Ground-state energy of a 6:2:1 mixture of parallel dipoles with Z = 1, 2 and 8 in 2 dimensions

Classical parallel dipoles of the species P, Q and R, with moments Z = 1, 2 and 8, fill a plane in the proportions 6:2:1. The pair energy is Z_i Z_j/r³. The dipoles are normal to the plane, and there is one per unit area on average. Bound E₀, the infimum of the energy per formula unit P₆Q₂R over all periodic arrangements, with any cell.

Bounds are rounded outwards (lower ones down, upper ones up). Gaps and other differences come from the printed bounds.

Write 1/r³ = (2/√π) ∫ √τ exp(−τr²) dτ. Each Gaussian is nonnegative and so is its transform, so it contributes at least the larger of 0 and ½[36π/τ − 78], from the mean density and ΣZ² = 78. They cross at τ = (6/13)π. Integrating gives Onsager's smearing bound, E₀ ≥ (4π/3) × 78 × (6/13)^(3/2) ≥ 102.4.

A crystal with the energy ε per particle at density 1 has ερ^(3/2) at density ρ. Coexisting crystals at equal pressure then have the mean energy ⟨ε^(2/5)⟩^(5/2), so the table gives ε^(2/5). It has the pure crystals and the best compounds tried (overall or for this composition), whose free parameters are tuned within a range.
formula | structure type | if unmixed | change | value, at most
P | triangular | – | – | 1.8163618
Q | triangular | – | – | 3.1624695
R | triangular | – | – | 9.5868147
PR | checkerboard | 5.7015883 | −0.070 | 5.6315017
P₂Q | centred honeycomb | 2.2650644 | −0.0030 | 2.2620530
P₂R | double rows (b/a = 2.44) | 4.4065128 | −0.078 | 4.3281541
P₂R | centred honeycomb | 4.4065128 | −0.069 | 4.3370364
Q₂R | double rows (b/a = 2.58) | 5.3039179 | −0.047 | 5.2565430
P₄R | squares in squares | 3.3704524 | −0.067 | 3.3030152
Q₄R | squares in squares | 4.4473385 | −0.040 | 4.4077515
P₆R | triangles in triangles | 2.9264265 | −0.033 | 2.8937716
The lowest combination with the right composition is Q + P₂Q + P₄R, with E ≤ 133.44. Here P₂Q is p6mm with a = 1.632, Q at (0, 0), P at (1/3, 2/3). Here P₄R is p4mm with a = 2.370, R at (0, 0), P at (0.233, 1/2).

More generally, replace each pair energy by a smooth h_ij(r) that is no larger. If the matrix of Fourier transforms ĥ_ij(k) is positive semidefinite, the sum of h over all pairs and self-pairs is a sum of squares over k, so keeping k = 0 alone gives E₀ ≥ [Σ n_i n_j ĥ_ij(0)/9 − Σ n_i h_ii(0)]/2, where n = 6, 2, 1. A semidefinite program takes h_ij as a Gaussian-smoothed pair energy plus a polynomial in r² times a Gaussian, and interval arithmetic verifies it. Its dual is the relaxed optimum, a set of neighbour shells (uncertified, and counted only above 0.02 neighbours) that no crystal need have. The table has the nearest shell of the pairs with R. Gaps are relative to the size of the upper bound.
method | R around P | R around Q | R around R | lower bound | gap | seconds (per Gaussian width)
Gaussians | – | – | – | 102.4 | 23% | –
degree 3 | 2.44 at 1.47 | 6.39 at 1.77 | – | 130.59 | 2.1% | 0.7
degree 7 | 1.56 at 1.33 | 0.036 at 1.53 | 83.9 at 3.17 | 131.92 | 1.1% | 1.5
degree 15 | 1.48 at 1.32 | 0.048 at 1.50 | 2.45 at 2.60 | 132.00 | 1.1% | 3.1
degree 25 | 1.48 at 1.32 | 0.042 at 1.50 | 2.44 at 2.60 | 132.00 | 1.1% | 6.5
So 132.00 ≤ E₀ ≤ 133.44. For comparison, Q has 6 Q around Q at 1.11; P₂Q has 3 P around P at 0.94, 3 Q around P at 0.94 and 6 Q around Q at 1.63; P₄R has 2 P around P at 0.89, 2 R around P at 1.31 and 4 R around R at 2.37.

Do the species mix? For one species with Z = 1 at density 1, the same method proves an energy ε of at least 4.4463725 per particle. By scaling, a fully separated state, whatever its crystals, has E ≥ 9[Σ n (Z²ε)^(2/5)/9]^(5/2) ≥ 137.83, and the pure crystals above give E ≤ 137.84. The combination above is lower, so mixing saves between 4.39 and 5.84 per formula unit.